The Hartree–Fock weight in AsSe, from energy moments

AsSe has a bond of 2.16 Å, with z pointing from As to Se. Ĥ is the Coulomb Hamiltonian of 11 electrons (56 more are frozen) in 8 orbitals: 11σ² 12σ² 13σ² 7π⁴ 8π¹ of Hartree–Fock (ROHF) in cc-pVTZ, and the 2 virtual combinations closest to the STO-3G space. Its rounded integrals define a finite-basis problem, not the continuum one. Energies are in mEh, with totals counted from E(ROHF) = −4634.133 Eh. The spin-averaged Fock levels are 11σ −931 (67% on Se), 12σ −681 (62% on As), 13σ −420, 7π −388/−375, 8π −144/27 and 14σ 275 (54% on As). Percentages are uncertified weights of orbitals on atoms and, below, of vectors in excitations i → a of the ROHF determinant (only the largest are listed).

ψ is the lowest of 252 ²B₁ states (in C₂v), with energy E₀. Bound w = |⟨Φ|ψ⟩|², for the ROHF determinant Φ, from its Lanczos coefficients a_k (diagonal) and b_k, which encode its energy moments, and a sharp floor under the second level. Bounds are rounded outwards. Widths are taken from the printed bounds; other table entries, intermediate steps and diagnostics use unrounded values.

As exceptions, (V/D)², the share of the variance and the share of the slack come from the printed numbers.

The second ²B₁ level (92% 7π → 8π), rounded down, is β = 60. A verified Cholesky factorization of Ĥ − β plus a rank-one term proves that only ψ lies below it (this step needs the whole matrix, and is not timed below). So w is Φ's whole weight below 60. These are the heaviest excitations in ψ, each with the norm V and mean energy D of its part of ĤΦ, and the first-order weight (V/D)² (all uncertified):
excitation | coupling V | energy D | (V/D)² | weight in ψ
7π² → 8π² | 111 | 518 | 0.046 | 0.039
13σ 7π → 8π 14σ | 134 | 798 | 0.028 | 0.017
7π → 8π | 8 | 117 | 0.0047 | 0.013
13σ² → 14σ² | 77 | 885 | 0.0076 | 0.0041
12σ² → 8π² | 60 | 908 | 0.0044 | 0.0029

Their V² make up 77% of the variance, b₁² = 227.68². With a₁ = 0, Cantelli's inequality gives w ≥ 60²/(60² + 227.68²) ≈ 0.064. Next, a₂ = 1057.73, so the Ritz values are 528.865 ∓ √(528.865² + 227.68²) = −46.93 and 1104.66. As E₀ is below the first, averaging (Ĥ − 1104.66)² in Φ gives w ≤ (227.68² + 1104.66²)/1151.59² ≈ 0.960 (Gauss). For the other side, the pivots of the Lanczos matrix minus β start from d₁ = −60, with d₂ = 1057.73 − 60 + 227.68²/60 = 1861.7. Closing the chain with a* = β + b₂²/d₂ = 60 + 507.15²/1861.7 = 198.2 makes β an eigenvalue, with the levels −129.2, 60 and 1325.1 (Gauss–Radau) and the lowest eigenvector (1, −0.5674, 0.8791). No spectrum with these moments has less weight below β (Chebyshev–Markov–Stieltjes), so w ≥ 1/(1 + 0.5674² + 0.8791²) ≈ 0.477.

Repeating this for 10 steps (0.4 ms to find a_k and b_k), the lowest levels also enclose E₀ (Lehmann, Ritz). The last column uses the uncertified w = 0.91340:
k | a_k | b_k | d_k | a* | E₀ ≥ | E₀ ≤ | w ≥ | w ≤ | width/(1 − w)
1 | 0 | 228 | −60 | −804 | −864.0 | 0 | 0.064 | 1 | 11
2 | 1058 | 507 | 1862 | 198 | −129.2 | −46.9 | 0.477 | 0.960 | 5.6
3 | 1590 | 766 | 1392 | 482 | −73.4 | −54.2 | 0.760 | 0.942 | 2.1
4 | 1754 | 1029 | 1273 | 892 | −64.0 | −56.3 | 0.845 | 0.933 | 1.0
5 | 2018 | 956 | 1126 | 872 | −61.0 | −57.5 | 0.879 | 0.926 | 0.54
6 | 1911 | 780 | 1040 | 645 | −59.6 | −58.2 | 0.898 | 0.921 | 0.27
7 | 1512 | 741 | 867 | 693 | −59.05 | −58.49 | 0.906 | 0.917 | 0.13
8 | 1687 | 897 | 994 | 870 | −58.87 | −58.60 | 0.9099 | 0.9154 | 0.064
9 | 1847 | 896 | 978 | 881 | −58.79 | −58.66 | 0.9115 | 0.9145 | 0.035
10 | 1903 | 907 | 1022 | 864 | −58.750 | −58.693 | 0.9124 | 0.9140 | 0.018

At k = 3, 84% of the slack is in the lower bound, whose spectrum puts 0.20 at 60. The true second level has 5.5×10⁻⁸, and the heaviest excited levels have 0.0083 at 94 (94% 7π → 8π), 0.014 at 172 (77% 7π → 8π) and 0.0082 at 902 (29% 13σ² → 14σ²), uncertified. Lowering β to 1 or −35 would leave w ≥ 0.480 or 0.091. Knowing E₀ = −58.71 would give Eckart's w ≥ 60/118.71 ≈ 0.505, and Gordon's w ≤ 1/(1 + (58.71/227.68)²) ≈ 0.938, and then [0.846, 0.926] at k = 2, [0.892, 0.920] at k = 3 and [0.903, 0.917] at k = 4.

Varying As–Se, with new orbitals each time:
As–Se | b₁ | a₂ | b₂ | β | w ≥ (Cantelli) | w at k = 2 | w later | heaviest excitation
1.90 Å | 215 | 1191 | 525 | 124 | 0.249 | [0.721, 0.971] | [0.9461, 0.9485] at k = 7 | 2.6% 7π² → 8π²
2.16 Å | 228 | 1058 | 507 | 60 | 0.064 | [0.477, 0.960] | [0.9115, 0.9145] at k = 9 | 3.9% 7π² → 8π²
2.50 Å | 235 | 900 | 490 | −1 | none | [0.148, 0.944] | [0.8277, 0.8326] at k = 11 | 6.0% 7π² → 8π²
3.50 Å | 276 | 660 | 451 | −103 | none | [0, 0.884] | [0.4570, 0.4606] at k = 16 | 15% 7π² → 8π²

So w falls at each step from 1.90 Å to 3.50 Å.